Cutting [3]rhombene into fragments: lower bounds in the Hubbard model

The molecule is C₃₀H₁₄, with the SMILES c1cc2cc3ccc4cc5cccc6cc7ccc8cc(c1)c2c1c3c4c(c56)c7c81. Its 30 carbons, numbered in that order, have one π orbital each, and the 38 bonds are 1–2–…–22, 23–24–25–26–27–28, 29–30, 1–22, 3–23, 5–25, 8–26, 10–28, 14–28, 16–29, 19–30, 21–23, 24–30 and 27–29. The Hamiltonian is H = −t Σ hᵢⱼ + U Σ nᵢ↑nᵢ↓, where hᵢⱼ = Σσ (c†ᵢσ cⱼσ + h.c.) hops along a bond. Here t = 1 and U = 3, so energies are in units of t.

We bound E₀, the lowest energy of this finite lattice model with 30 π electrons, using interacting pieces of at most six atoms.

Bounds are rounded outwards (lower ones down, upper ones up, after a tiny safety margin that can shift even round values), unless marked “about”. Gaps and percentages come from the printed numbers.

From above, the best determinant found, which breaks spin symmetry with |n↑ − n↓| up to 0.63, gives −21.803 and a matrix-product state of bond dimension 300 gives E₀ ≤ −24.534, with a hopping energy of −38.3. For a lower bound, put xᵢ = nᵢ − 1 and qᵢ = xᵢ²/2. Since Σxᵢ = 0, the on-site terms equal 3Σqᵢ. If H is cut into pieces, E₀ is at least the sum of their lowest eigenvalues, each taken over all electron numbers N and spins S (Anderson's bound).

Start with the bonds. Each term is shared equally among those of the 38 pieces that contain it. Like pieces share a row.

piece | how many | N, S | energy ≥
−h₁₂ + (3/2)(q₁ + q₂) | 6 | 2, 0 | −1.3861
−h₂₃ + (3/2)q₂ + q₃ | 16 | 2, 0 | −1.4704
−h₃,₂₃ + q₃ + q₂₃ | 16 | 2, 0 | −1.5616

So E₀ ≥ −6×1.3861 − 16×1.4704 − 16×1.5616 = −56.8286. The pieces' ground states disagree: ⟨q₃⟩ is 0.175 in {2, 3} but 0.189 in {3, 23} (the symmetry-averaged trial state has 0.166). Moving a little of a term to the piece where it contributes the higher energy raises the sum.

The next table tunes the shares, then adds a free-electron piece that spans the whole graph (its minimum is −Σ|one-electron levels|), and then lets overlapping pieces trade terms Sᵢ·Sⱼ, xᵢxⱼ and longer hops that cancel in the sum.

pieces | how many | atoms in each | equal | tuned | free piece | trades | gap/hopping energy | seconds
bonds | 38 | 2 | −56.83 | −56.77 | −38.46 | −38.46 | 36% | 1.7
stars (an atom and its neighbours) | 30 | 3–4 | −33.47 | −29.65 | −29.65 | −29.41 | 13% | 3.0
connected triples | 62 | 3 | −38.19 | −35.77 | −32.94 | −32.87 | 22% | 8.4
hexagons | 9 | 6 | −32.17 | −32.05 | −30.71 | −30.56 | 16% | 11
connected sets of four | 118 | 4 | −38.02 | −29.34 | −29.34 | −28.58 | 11% | 39
bonds with all their neighbours | 38 | 4–6 | −33.01 | −28.60 | −28.60 | −27.13 | 6.8% | 56

For the bonds with all their neighbours, the three steps remove 52%, 0% and 17% of the equal shares' gap. The stars end above the hexagons, although the latter have up to six atoms. Without the free piece, the tuned bonds do worse than simply dropping U, which gives about −43.12.

Here is a whole certificate on the bonds with all their neighbours, with the shares from the column “tuned” rounded. Six pieces are left with no terms. Copies are images under the symmetries of H. A piece's slack is its mean in the symmetry-averaged trial state less its bound.

piece | copies | N, S | energy ≥ | slack
−0.05h₁₂ − 0.15(h₂₃ + h₃₄) − 0.1h₃,₂₃ − 0.05q₁ + 0.4q₂ + 0.5q₃ + 0.05(q₄ + q₂₃) | 4 | 5, 1/2 | −0.360 | 0.052
−0.55h₁₂ − 0.4h₁,₂₂ − 0.15h₂₃ + 1.55q₁ + 1.6q₂ − 0.15q₃ + 0.65q₂₂ | 4 | 3, 1/2 or 5, 1/2 | −0.851 | 0.097
−0.65h₂₃ − 0.8h₃₄ − 0.6h₃,₂₃ − 0.15h₄₅ + 0.35q₂ + 2.5q₃ + 1.85q₄ − 0.2q₅ + 0.15q₂₃ | 4 | 4, 1 or 6, 1 | −1.696 | 0.218
−0.05(h₂₃ + h₃₄ + h₃,₂₃) + 0.15(q₃ + q₂₃) + 0.05q₄ | 4 | 4, 1 | −0.121 | 0.030
−0.25(h₃,₂₃ + h₂₁,₂₃) − h₂₃,₂₄ − 0.55(h₂₄,₂₅ + h₂₄,₃₀) + 2.3q₂₃ + 2.8q₂₄ + 0.15(q₂₅ + q₃₀) | 2 | tie, 5 to 7 electrons | −1.917 | 0.313
−0.7h₄₅ − 0.9h₅₆ − 0.45h₅,₂₅ − 0.5h₆₇ + 0.85q₄ + 2.65q₅ + 2.6q₆ + 0.4q₇ − 0.1q₂₅ | 4 | 5, 1/2 | −1.937 | 0.263
−0.15h₄₅ − 0.1(h₅₆ + h₂₄,₂₅ + h₂₅,₂₆) − 0.2h₅,₂₅ + 0.2q₄ + 0.55(q₅ + q₂₅) | 4 | tie, 5 to 7 electrons | −0.492 | 0.077
−0.35(h₅,₂₅ + h₈,₂₆ + h₂₄,₂₅ + h₂₆,₂₇) − 0.8h₂₅,₂₆ + 0.05(q₂₄ + q₂₇) + 2.35(q₂₅ + q₂₆) | 2 | 6, 0 | −1.574 | 0.318
0.05(q₂₄ + q₂₅) | 4 | 2, 0 or 2, 1 | −0.001 | 0.018

So E₀ ≥ −4×0.360 − 4×0.851 − 4×1.696 − 4×0.121 − 2×1.917 − 4×1.937 − 4×0.492 − 2×1.574 − 4×0.001 = −28.814. The slacks of all copies add up to 4.282, which is this certificate's gap up to rounding, and 25% of that lies in the piece on {4, 5, 6, 7, 25} and its images. The best entry in the table of all the cuts gives −27.13 ≤ E₀ ≤ −24.534.